The best order of 6 unequal parallel dipoles on a ring

6 classical particles move on a circle of radius 1: 1 of kind A (moment q = 1), 2 of kind B (moment q = 3), 1 of kind C (moment q = 4), 1 of kind D (moment q = 6) and 1 of kind E (moment q = 9). A pair at chord distance r adds qq′/r³. Find the order in the ground state, and enclose its energy E₀.

Bounds, including the cost of other orders, are rounded outwards (lower ones down, upper ones up), and the closest rival's energy down and its slack up. Percentages come from the printed bounds.

Clusters first. Each pair is best off diametrically opposite, which gives AB 2 × 0.375, AC 1 × 0.5, AD 1 × 0.75, AE 1 × 1.125, BB 1 × 1.125, BC 2 × 1.5, BD 2 × 2.25, BE 2 × 3.375, CD 1 × 3, CE 1 × 4.5, DE 1 × 6.75. So E₀ ≥ 32.75. The sum of a triple's three such pair energies has the minimum (certified as below) ABB 2.720 (×1), ABC 3.387 (×2), ABD 4.675 (×2), ABE 6.537 (×2), ACD 5.805 (×1), ACE 8.111 (×1), ADE 11.163 (×1), BBC 6.327 (×1), BBD 8.485 (×1), BBE 11.570 (×1), BCD 10.221 (×2), BCE 13.866 (×2), BDE 18.242 (×2), CDE 21.446 (×1). Each pair lies in 4 triples, and dividing the total by 4 gives E₀ ≥ 47.37. The 15 clusters of 4, divided by 6, give 64.88. The 6 clusters of 5, divided by 4, give 85.84.

In a fixed cyclic order a pair's angle θ stays between 0 and 2π, and with r = 2 sin(θ/2) its energy has a second derivative of at least (3/32)qq′. Under shifts δ with Σqδ = 0, the pairs' Taylor terms ½ × (3/32)qq′(δ − δ′)² add up to (39/32)Σqδ², as Σq = 26. So trial angles with net torques G (per radian) bound their whole order by E ≥ E_trial − Σ (8/39)G²/q. Take ADBCBE at 0, 52, 115.8, 173.6, 231.7, 302.5 degrees. For each later particle, a row gives the distance, the pair energy and the torque on that particle, each calculated from the angles.
A₁ | 0.877, 8.90298, 27.381 | 1.694, 0.61687, 0.58 | 1.997, 0.50235, 0.042 | 1.8, 0.51451, −0.374 | 0.962, 10.10992, −27.642
D₂ | 1.057, 15.24753, 36.744 | 1.746, 4.51019, 3.781 | 2, 2.25002, 0.009 | 1.633, 12.39394, −13.139
B₃ | 0.967, 13.28888, 36.109 | 1.695, 1.84758, 1.735 | 1.997, 3.39236, −0.298
C₄ | 0.971, 13.10173, 35.381 | 1.804, 6.1276, 4.394
B₅ | 1.159, 17.36223, 36.647
particle | G | slack
A₁ | 0.013 | 3.47×10⁻⁵
D₂ | −0.014 | 6.70×10⁻⁶
B₃ | −0.222 | 0.00337
C₄ | 0.157 | 0.00126
B₅ | 0.104 | 0.000740
E₆ | −0.038 | 3.29×10⁻⁵
The rows' pair energies sum to 20.64663 + 34.40168 + 18.52882 + 19.22933 + 17.36223. The minimum for ADBCBE is therefore in [110.1632, 110.1687].

trial for ADBCBE | lower | upper | gap/E₀
equal spacing | −78 | 115 | 175%
equilibrium rounded to 5° | 74 | 112 | 34%
equilibrium rounded to 1° | 109.83 | 110.18 | 0.32%
equilibrium rounded to 0.1° | 110.1632 | 110.1687 | 0.0050%
Measured from the final upper bound, the cluster bounds leave 70%, 57%, 41% and 22%.

The closest rival, ADCBBE, taken at 0, 52, 120, 177.8, 232, 302.5, has the torques −0.038, −0.083, 0.195, −0.131, −0.093, 0.149, so it can't go below its energy less its slack, 110.400 − 0.005 = 110.395. Certifying all 30 orders (up to rotation and reflection) at their equilibria, in interval arithmetic, took 0.03 s. The table has the lowest 14 and the highest two.
rank | order | spacings, each to the nearest degree | E, at least
1 | ADBCBE | 52, 64, 58, 58, 71, 57 | 110.1685
2 | ADCBBE | 52, 68, 58, 54, 71, 57 | 110.400
3 | ACBDBE | 46, 58, 64, 64, 71, 57 | 110.415
4 | ACDBBE | 47, 68, 64, 54, 71, 57 | 110.501
5 | ADBBCE | 52, 64, 54, 58, 75, 57 | 110.641
6 | ABDCBE | 43, 64, 68, 58, 71, 56 | 110.684
7 | ABCDBE | 43, 58, 68, 64, 71, 56 | 110.834
8 | ABDBCE | 43, 63, 64, 58, 75, 56 | 110.884
9 | ACBEBD | 46, 58, 71, 71, 64, 51 | 110.913
10 | ACEBBD | 46, 75, 71, 54, 63, 51 | 111.160
11 | ABEBCD | 43, 70, 71, 58, 68, 50 | 111.17
12 | ABBDCE | 43, 54, 63, 68, 76, 56 | 111.36
13 | ABECBD | 43, 70, 75, 58, 64, 50 | 111.39
14 | ABCEBD | 42, 58, 75, 71, 64, 50 | 111.64
29 | ABCDEB | 42, 57, 68, 82, 70, 42 | 113.54
30 | ABCEDB | 42, 57, 75, 82, 63, 42 | 113.84
The first equilibrium's energy is at most 110.1686. So 110.1685 ≤ E₀ ≤ 110.1686, and the ground state is ADBCBE. Any inequivalent order costs at least 0.23 more, about 0.21% of E₀.